Ranking nine arrangements of Li₃⁷⁺ at R = 0.8 bohr

Two electrons (three for doublets and quartets) move in the continuum around fixed charges Z = 3, 3 and 3. In atomic units Ĥ is the sum of h = −∇²/2 − ΣZ/r for each electron and the Coulomb energies among the electrons and among the centres. With R = 0.8, the shapes are:
(a) Li(1), Li(2) and Li(3) lie on a line in that order, with spacing R (D∞h)
(b) Li(1), Li(2) and Li(3) lie on a line in that order, with spacings R and 3R/2 (C∞v)
(c) Li(1), Li(2) and Li(3) lie on a line in that order, with spacings R and 2R (C∞v)
(d) Li(1) and Li(3) are each a distance R from Li(2), at an angle of 30° (C2v, in the yz plane)
(e) Li(1) and Li(3) are each a distance R from Li(2), at an angle of 45° (C2v, in the yz plane)
(f) Li(1) and Li(3) are each a distance R from Li(2), at an angle of 90° (C2v, in the yz plane)
(g) Li(1) and Li(3) are each a distance R from Li(2), at an angle of 120° (C2v, in the yz plane)
(h) Li(1) and Li(3) are each a distance R from Li(2), at an angle of 150° (C2v, in the yz plane)
(i) Li(1), Li(2) and Li(3) form an equilateral triangle of side R (D3h)
How are their lowest singlets, triplets, doublets and quartets ordered?

Bounds are rounded outwards (lower ones down, upper ones up). Widths come from the printed bounds.

Each shape's own Coulomb energy, and certified bounds on its lowest one-electron levels, are:

shape | centres' energy | lower bounds on the levels of h
(a) | 2·9/0.8 + 9/1.6 = 28.125 | 1σg −12.307, 1σu −9.880, 2σg −7.748
(b) | 9/0.8 + 9/1.2 + 9/2 = 23.25 | 1σ −11.178, 2σ −8.818, 3σ −7.739
(c) | 9/0.8 + 9/1.6 + 9/2.4 = 20.625 | 1σ −10.691, 2σ −7.969, 3σ −7.482
(d) | 9/0.4141 + 2·9/0.8 ≈ 44.23 | 1a₁ −16.179, 2a₁ −10.811, 1b₂ −8.722
(e) | 9/0.6123 + 2·9/0.8 ≈ 37.199 | 1a₁ −14.659, 2a₁ −10.273, 1b₂ −9.363
(f) | 2·9/0.8 + 9/1.1314 ≈ 30.455 | 1a₁ −12.920, 1b₂ −9.950, 2a₁ −8.804
(g) | 2·9/0.8 + 9/1.3856 ≈ 28.995 | 1a₁ −12.540, 1b₂ −9.935, 2a₁ −8.193
(h) | 2·9/0.8 + 9/1.5455 ≈ 28.323 | 1a₁ −12.372, 1b₂ −9.904, 2a₁ −7.867
(i) | 3·9/0.8 = 33.75 | 1a₁′ −13.782, 1e′ −9.727, 1a₂″ −6.893

The electrons' repulsion is positive, so filling those levels gives a lower bound, called bare. Bazley's bound restores part of the repulsion, by the Cauchy–Schwarz inequality 1/r₁₂ ≥ (Q r₁₂ Q)⁻¹ on a set Q of orbital pairs. Correlated Gaussians give the upper bound. If that lies below Bazley's bound ρ on the next level of the same symmetry (or a later one, if several are treated together), their residual, weighted by the inverse kinetic energy, gives a third lower bound (Temple and Lehmann). The lowest singlet has no node and so is totally symmetric, while for other spins the lower bounds are taken over every symmetry and Gaussians are tried in the likeliest. The leading configurations' weights are uncertified. Energies below include the centres' own, unrounded. Each enclosure's width is divided by the difference between the table's highest and lowest upper bounds, and braces group overlapping enclosures.

singlet | lowest found | bare | Bazley | best enclosure | width
(a) | ¹Σg⁺ (1σg)² 97% | 3.511 | 5.101 | [5.1894613, 5.1894761] | 0.00011%
(b) | ¹Σ⁺ (1σ)² 97% | 0.894 | 2.478 | [2.575380, 2.575607] | 0.0017%
(c) | ¹Σ⁺ (1σ)² 98% | −0.757 | 0.840 | [0.945028, 0.945133] | 0.00080%
(d) | ¹A₁ (1a₁)² 98% | 11.875 | 13.992 | [14.1431894, 14.1432231] | 0.00026%
(e) | ¹A₁ (1a₁)² 99% | 7.880 | 9.684 | [9.7880515, 9.7880845] | 0.00025%
(f) | ¹A₁ (1a₁)² 98% | 4.614 | 6.208 | [6.2941652, 6.2942013] | 0.00027%
(g) | ¹A₁ (1a₁)² 98% | 3.915 | 5.505 | [5.5956147, 5.5956480] | 0.00025%
(h) | ¹A₁ (1a₁)² 97% | 3.579 | 5.172 | [5.2811170, 5.2811389] | 0.00017%
(i) | ¹A₁′ (1a₁′)² 99% | 6.186 | 7.851 | [7.93397443, 7.93398301] | 0.000065%

So (c) < (b) < (a) < (h) < (g) < (f) < (i) < (e) < (d), with (c) the lowest of these by at least 1.630247. Of 36 comparisons with the upper bounds, the bare bounds settle 27, Bazley's 35 and the best 36. Without the centres' energy the order is (d) < (e) < (i) < (f) < (g) < (h) < (a) < (b) < (c).

triplet | lowest found | bare | Bazley | best enclosure | width
(a) | ³Σu⁺ 1σg 1σu over 99% | 5.938 | 6.895 | [6.9097552, 6.9097712] | 0.00010%
(b) | ³Σ⁺ 1σ 2σ 97% | 3.254 | 4.064 | [4.078614, 4.078956] | 0.0022%
(c) | ³Σ⁺ 1σ 2σ 78% | 1.965 | 2.705 | [2.712496, 2.713254] | 0.0048%
(d) | ³A₁ 1a₁ 2a₁ over 99% | 17.243 | 18.465 | [18.4927681, 18.4928483] | 0.00051%
(e) | ³A₁ 1a₁ 2a₁ over 99% | 12.266 | 13.448 | [13.4696251, 13.4696829] | 0.00037%
(f) | ³B₂ 1a₁ 1b₂ over 99% | 7.584 | 8.628 | [8.6575242, 8.6575583] | 0.00022%
(g) | ³B₂ 1a₁ 1b₂ over 99% | 6.520 | 7.512 | [7.5340450, 7.5340738] | 0.00018%
(h) | ³B₂ 1a₁ 1b₂ over 99% | 6.047 | 7.013 | [7.0486768, 7.0486994] | 0.00014%
(i) | ³E′ 1a₁′ 1e′ over 99% | 10.241 | 11.394 | [11.4158304, 11.4159139] | 0.00053%

So (c) < (b) < (a) < (h) < (g) < (f) < (i) < (e) < (d), with (c) the lowest of these by at least 1.365360. Of 36 comparisons with the upper bounds, the bare bounds settle 33, Bazley's 36 and the best 36. Without the centres' energy the order is (d) < (e) < (i) < (f) < (g) < (h) < (a) < (b) < (c).

doublet | lowest found | bare | Bazley | best enclosure | width
(a) | ²Σu⁺ | −6.369 | −2.620 | [−2.48027, −2.47677] | 0.033%
(b) | ²Σ⁺ | −7.924 | −4.661 | [−4.5781, −4.5396] | 0.36%
(d) | ²A₁ | 1.064 | 5.810 | [6.03455, 6.04113] | 0.062%
(f) | ²B₂ | −5.336 | −1.399 | [−1.2676, −1.2373] | 0.29%
(h) | ²B₂ | −6.325 | −2.555 | [−2.38679, −2.38254] | 0.040%
(i) | ²E′ | −3.541 | 0.680 | [0.8300, 0.8457] | 0.15%

No doublet was sought for (c), (e) or (g). For the others (b) < (a) < (h) < (f) < (i) < (d), with (b) the lowest of these by at least 2.05933. Of 15 comparisons with the upper bounds, the bare bounds settle 6, Bazley's 14 and the best 15. Without the centres' energy the order is (d) < (i) < (f) < (h) < (a) < (b).

quartet | lowest found | bare | Bazley | best enclosure | width
(a) | ⁴Σu⁺ | −1.810 | 1.027 | [1.07679, 1.07890] | 0.015%
(b) | ⁴Σ⁺ | −4.485 | −2.038 | [−2.00173, −1.99443] | 0.051%
(d) | ⁴B₂ | 8.521 | 12.184 | [12.2069, 12.2575] | 0.36%
(f) | ⁴B₂ | −1.220 | 1.912 | [1.9552, 1.9765] | 0.15%
(h) | ⁴B₂ | −1.820 | 1.049 | [1.12666, 1.13245] | 0.041%
(i) | ⁴A₂′ | 0.514 | 3.901 | [3.95725, 3.95858] | 0.0093%

No quartet was sought for (c), (e) or (g). For the others (b) < (a) < (h) < (f) < (i) < (d), with (b) the lowest of these by at least 3.07122. Of 15 comparisons with the upper bounds, the bare bounds settle 9, Bazley's 14 and the best 15. Without the centres' energy the order is (d) < (i) < (f) < (h) < (a) < (b).